When does a star of 2 + 3 + 10 relativistic bosons with masses 1, 2 and 3 collapse?

In the 3D continuum, H = Σ √(pᵢ² + mᵢ²) − GΣ mᵢmⱼ/rᵢⱼ, with ħ = c = 1. The bosons are 2 of mass 1 (A), 3 of mass 2 (B) and 10 of mass 3 (C). Bound G*, the coupling beyond which H has no lower bound.

Final and intermediate bounds are rounded outwards (lower ones down, upper ones up), with each t rounded up. Gaps come from the printed bounds.

1. Sharing out the pairs. By Kato's inequality, √(p² + m²) ≥ |p| ≥ 2/(πr) about any point. Split each pair's attraction between its two ends, and call a particle's total its load. Then H ≥ 0 if G times every load is at most 2/π. In units of G, the strengths total 1 for AA, 12 for BB, 405 for CC, 12 for AB, 60 for AC and 180 for BC.
Split evenly, each A carries (1 + 0.5·12 + 0.5·60)/2 = 18.5, B carries (12 + 0.5·12 + 0.5·180)/3 = 36 and C carries (405 + 0.5·60 + 0.5·180)/10 = 52.5. So G* ≥ 2/(π·52.5) ≥ 0.01212.
If A takes all of AB, A takes all of AC and B takes 0.7 of BC, each A carries (1 + 12 + 60)/2 = 36.5, B carries (12 + 0.7·180)/3 = 46 and C carries (405 + 0.3·180)/10 = 45.9. So G* ≥ 2/(π·46) ≥ 0.01383.

2. A collapsing state. √(p² + m²) ≤ |p| + m, and e^(−ar) has ⟨|p|⟩ = 8a/(3π). Clouds from e^(−ar) and e^(−br) have ⟨1/r₁₂⟩ = ab(a² + 3ab + b²)/(a + b)³, which is 5a/8 at a = b. Put A in e^(−λr), B in e^(−3λr) and C in e^(−4λr). The kinetic energy is at most the rest mass plus 408λ/(3π). The attraction is Gλ times 5·1/8 + 12·5·3/8 + 405·5·4/8 + 12·3·(1² + 3·3 + 3²)/4³ + 60·4·(1² + 3·4 + 4²)/5³ + 180·3·4·(3² + 3·3·4 + 4²)/7³ ≥ 1486.1. If that wins, ⟨H⟩ → −∞ as λ grows, so G* ≤ 408/(3π·1486.1) ≤ 0.02914.

Result: 0.01383 ≤ G* ≤ 0.02914. Relative to the upper bound, 0.02914, the gaps are 58.4% (even split) and 52.5% (tuned split).

Below collapse, use √(p² + m²) ≥ t|p| + m√(1 − t²) with t ≥ πG·load/2, so that t|p| cancels each load. From above, ⟨√(p² + m²)⟩ ≤ √(⟨p²⟩ + m²). At G = 0.01, t = 0.574, 0.723, 0.721 puts the lowest energy above 2·√(1 − 0.574²) + 6·√(1 − 0.723²) + 30·√(1 − 0.721²) ≥ 26.57. Step 2's state at λ = 0.23 puts it below 2·√(0.23² + 1²) + 3·√(0.69² + 2²) + 10·√(0.92² + 3²) − 0.01·0.23·1486.1 ≤ 36.37, against the rest mass 38.

Second case. The bosons are 2 of mass 1 (A), 3 of mass 3 (B) and 10 of mass 10 (C).

1. Sharing out the pairs. In units of G, the strengths total 1 for AA, 27 for BB, 4500 for CC, 18 for AB, 200 for AC and 900 for BC.
Split evenly, each A carries (1 + 0.5·18 + 0.5·200)/2 = 55, B carries (27 + 0.5·18 + 0.5·900)/3 = 162 and C carries (4500 + 0.5·200 + 0.5·900)/10 = 505. So G* ≥ 2/(π·505) ≥ 0.001260.
If A takes none of AB, A takes all of AC and B takes all of BC, each A carries (1 + 200)/2 = 100.5, B carries (27 + 18 + 900)/3 = 315 and C carries (4500)/10 = 450. So G* ≥ 2/(π·450) ≥ 0.001414.

2. A collapsing state. Put A in a state so wide that only its rest mass counts, B in e^(−λr) and C in e^(−6λr). The kinetic energy is at most the rest mass plus 504λ/(3π). The attraction is Gλ times 27·5·1/8 + 4500·5·6/8 + 900·6·(1² + 3·6 + 6²)/7³ ≥ 17757. If that wins, ⟨H⟩ → −∞ as λ grows, so G* ≤ 504/(3π·17757) ≤ 0.003012.

Result: 0.001414 ≤ G* ≤ 0.003012. Relative to the upper bound, 0.003012, the gaps are 58.2% (even split) and 53.1% (tuned split).

At G = 0.001, t = 0.158, 0.495, 0.707 puts the lowest energy above 2·√(1 − 0.158²) + 9·√(1 − 0.495²) + 100·√(1 − 0.707²) ≥ 80.51. Step 2's state at λ = 0.5 puts it below 2 + 3·√(0.5² + 3²) + 10·√(3² + 10²) − 0.001·0.5·17757 ≤ 106.65, against the rest mass 111.

Third case. The bosons are 2 of mass 1 (A), 3 of mass 4 (B) and 10 of mass 10 (C).

1. Sharing out the pairs. In units of G, the strengths total 1 for AA, 48 for BB, 4500 for CC, 24 for AB, 200 for AC and 1200 for BC.
Split evenly, each A carries (1 + 0.5·24 + 0.5·200)/2 = 56.5, B carries (48 + 0.5·24 + 0.5·1200)/3 = 220 and C carries (4500 + 0.5·200 + 0.5·1200)/10 = 520. So G* ≥ 2/(π·520) ≥ 0.001224.
If A takes none of AB, A takes all of AC and B takes all of BC, each A carries (1 + 200)/2 = 100.5, B carries (48 + 24 + 1200)/3 = 424 and C carries (4500)/10 = 450. So G* ≥ 2/(π·450) ≥ 0.001414.

2. A collapsing state. Put A in a state so wide that only its rest mass counts, B in e^(−λr) and C in e^(−3λr). The kinetic energy is at most the rest mass plus 264λ/(3π). The attraction is Gλ times 48·5·1/8 + 4500·5·3/8 + 1200·3·(1² + 3·3 + 3²)/4³ ≥ 9536.2. If that wins, ⟨H⟩ → −∞ as λ grows, so G* ≤ 264/(3π·9536.2) ≤ 0.002938.

Result: 0.001414 ≤ G* ≤ 0.002938. Relative to the upper bound, 0.002938, the gaps are 58.3% (even split) and 51.9% (tuned split).

At G = 0.001, t = 0.158, 0.667, 0.707 puts the lowest energy above 2·√(1 − 0.158²) + 12·√(1 − 0.667²) + 100·√(1 − 0.707²) ≥ 81.63. Step 2's state at λ = 1 puts it below 2 + 3·√(1² + 4²) + 10·√(3² + 10²) − 0.001·9536.2 ≤ 109.24, against the rest mass 114.